An electron and two charges in a hard ellipse

Let r₁ and r₂ be the distances from z = −0.25 and z = 0.25 on the axis. An electron is kept to r₁ + r₂ < 0.75, with ψ = 0 on the boundary and H = −½∇² − 1/r₁ − 1/r₂, in effective atomic units. Enclose E, the lowest level that is even in y, in the continuum (y, z) plane.

Bounds are rounded outwards (lower ones down, upper ones up), as are the least and greatest ratios before they are added. Gaps come from the printed numbers.

Removing the wall and merging the charges gives E ≥ −8.

With ξ, η = (r₁ ± r₂)/0.5 and ψ = f(ξ)g(η), 2r₁r₂(H − ε)ψ/ψ = α(ξ) + β(η), where
  αf = (1 − ξ²)f″ − ξf′ − (0.125εξ² + ξ)f,
  βg = (η² − 1)g″ + ηg′ + 0.125εη²g.
For positive f and g that vanish at the wall, min α + min β ≥ 0 proves E ≥ ε, and max α + max β ≤ 0 proves E ≤ ε, since (H − ε)ψ/ψ then has one sign (Barta). Put ξ = 1 + ½t in f and η = 1 − 2t in g, with derivatives in t from now on. When a quotient's numerator and denominator are expanded in t^j(1 − t)^(n − j), it is a weighted mean of the ratios of their coefficients.

At ε = 16:
  αf = −(4t + t²)f″ − (2 + t)f′ − (3 + 2.5t + ½t²)f, and a finite α needs f″(1) = −(3/5)f′(1),
  f = (1 − t)(25 − 4t − t²) = 25 − 29t + 3t² + t³,
  α = (−17 + ½t + 9.5t² + 4.5t³ + ½t⁴)/(25 − 4t − t²),
  with ratios −17/25 ≈ −0.680, −67.5/96 ≈ −0.703, −91/137 ≈ −0.664, −43/86 ≈ −0.500, −2/20 ≈ −0.100.
  βg = −(t − t²)g″ − (0.5 − t)g′ + (2 − 8t + 8t²)g,
  g = 2 + 5t − 3t² − 4t³ + 2t⁴,
  β = (1.5 + 8t − 12t² − 8t³ + 44t⁴ − 48t⁵ + 16t⁶)/(2 + 5t − 3t² − 4t³ + 2t⁴),
  with ratios 1.5/2 ≈ 0.750, 17/17 ≈ 1.000, 50.5/52 ≈ 0.971, 54/74 ≈ 0.730, 50.5/52 ≈ 0.971, 17/17 ≈ 1.000, 1.5/2 ≈ 0.750.
Since −0.71 + 0.72 > 0, E ≥ 16.

At ε = 18.6:
  αf = −(4t + t²)f″ − (2 + t)f′ − (3.325 + 2.825t + 0.58125t²)f,
  f = (1 − t)(87 − 12t − 6t² + t³) = 87 − 99t + 6t² + 7t³ − t⁴,
  α = (−91.275 + 19.125t − 5.71875t² + 4.6t³ + 0.6625t⁴ − 0.58125t⁵)/(87 − 12t − 6t² + t³),
  with ratios −91.275/87 ≈ −1.049, −437.25/423 ≈ −1.034, −841.96875/816 ≈ −1.032, −810.55625/781 ≈ −1.038, −387.16875/371 ≈ −1.044, −73.1875/70 ≈ −1.046.
  βg = −(t − t²)g″ − (0.5 − t)g′ + (2.325 − 9.3t + 9.3t²)g,
  g = 3 + 8t − 3t² − 9t³ + 2t⁴ + 3t⁵ − t⁶,
  β = (2.975 + 7.7t + 2.025t² − 27.625t³ + 24.95t⁴ + 12.675t⁵ − 47.625t⁶ + 37.2t⁷ − 9.3t⁸)/(3 + 8t − 3t² − 9t³ + 2t⁴ + 3t⁵ − t⁶),
  with ratios 2.975/3 ≈ 0.992, 31.5/32 ≈ 0.984, 139.225/137 ≈ 1.016, 312.825/309 ≈ 1.012, 394.95/402 ≈ 0.982, 312.825/309 ≈ 1.012, 139.225/137 ≈ 1.016, 31.5/32 ≈ 0.984, 2.975/3 ≈ 0.992.
Since −1.03 + 1.02 < 0, E ≤ 18.6.

Polynomials fitted to flatten α and β do better, and are checked exactly. Numerical solutions guide the fits and each ε. The ranges are taken at ε ≈ E, and gaps are relative to the rise 26.1 above the free level for charge 2.
degree | range of α | range of β | lower | upper | relative gap | seconds
2 | 1.4 | 0.31 | 3 | 24 | 0.80 | 0.1
3 | 0.20 | 0.31 | 15.4 | 22.5 | 0.27 | 0.2
4 | 0.0047 | 0.011 | 18.06 | 18.23 | 0.0065 | 0.1
6 | 6.8e-6 | 1.8e-4 | 18.1427 | 18.1447 | 7.7e-5 | 0.1
8 | 1.0e-9 | 1.6e-6 | 18.143703 | 18.143721 | 6.9e-7 | 0.1
11 | 6.6e-13 | 8.8e-9 | 18.143711849 | 18.143711942 | 3.6e-9 | 0.1
α and β approach the separation constants −0.9785 and 0.9785 (uncertified).

Scaling the wall and both foci together:
focus's z | lower | upper
0.225 | 23.7536 | 23.7537
0.25 | 18.1437 | 18.1438
0.35 | 6.9633 | 6.9634